Both bounds from the moments of r₁₂: masses 2 and 1 with the repulsion 1/(6r)

In the 3D continuum, two particles around a fixed centre have, in scaled units,
H = p₁²/4 + p₂²/2 − 1/r₁ − 1/r₂ + V, with V = 1/(6r₁₂).
Bound the lowest energy E.

Final and intermediate bounds are rounded outwards (lower ones down, upper ones up), with their terms rounded in the safe direction and Δ down. Gaps come from the printed bounds.

1. The bare state. Without V the ground state is φ = exp(−2r₁ − r₂), at −3/2, and the next level is 3/8 higher. That alone gives E ≥ −1.5. Convolving the two clouds gives u = r₁₂ the density −(128u/27 − 64u²/9)e^(−2u) + (128u/27 + 32u²/9)e^(−4u), so
⟨1/u⟩ = 22/27, ⟨u⟩ = 185/108, ⟨u²⟩ = 15/4, ⟨u³⟩ = 1439/144, ⟨u⁴⟩ = 1005/32, ⟨u⁵⟩ = 43705/384.

2. Lower bounds. For any f(u), write ⟨f⟩φ as fφ plus a part orthogonal to φ. A state's overlap with the first is limited by its ⟨V⟩, and with the second by its excitation energy, through Cauchy–Schwarz. So E ≥ −3/2 + Δ whenever 0 < Δ < 3/8 and ⟨f⟩²/Δ ≥ ⟨f²/V⟩ + Var f/(3/8 − Δ).
f = 1 is Bazley's choice: ⟨1/V⟩ ≤ 10.278 allows Δ = 0.09729, so E ≥ −1.40271.
f = 1 − 0.2u: f² = 1 − 0.4u + 0.04u², ⟨f⟩ ≥ 0.65740, ⟨f²/V⟩ ≤ 3.6762 and Var f ≤ 0.03264. As 0.65740²/0.11369 ≥ 3.6762 + 0.03264/(3/8 − 0.11369), E ≥ −1.38631.
f = 1 − 0.37u + 0.042u²: f² = 1 − 0.74u + 0.2209u² − 0.03108u³ + 0.001764u⁴, ⟨f⟩ ≥ 0.52370, ⟨f²/V⟩ ≤ 2.2206 and Var f ≤ 0.03134. As 0.52370²/0.11709 ≥ 2.2206 + 0.03134/(3/8 − 0.11709), E ≥ −1.38291.

3. Upper bounds. The trial state g(u)φ lies ⟨(3/4)g′² + Vg²⟩/⟨g²⟩ above −3/2.
g = 1: E ≤ −3/2 + 0.13581 = −1.36419.
g = 1 + 0.1u: g² = 1 + 0.2u + 0.01u² and g′² = 0.01, so E ≤ −3/2 + (0.0075 + 0.17200)/1.3800 = −3781/2760 ≤ −1.36992.
A quadratic term would gain less than 0.0003 (uncertified).

Result: −1.38291 ≤ E ≤ −1.36992. Relative to the trial energy's rise above step 1, 0.13008, the gaps are 25.2% (constant f), 12.6% (linear f) and 10.0% (quadratic f). A large basis gives −1.37114 (uncertified), 0.01177 above the lower bound and 0.00122 below the upper.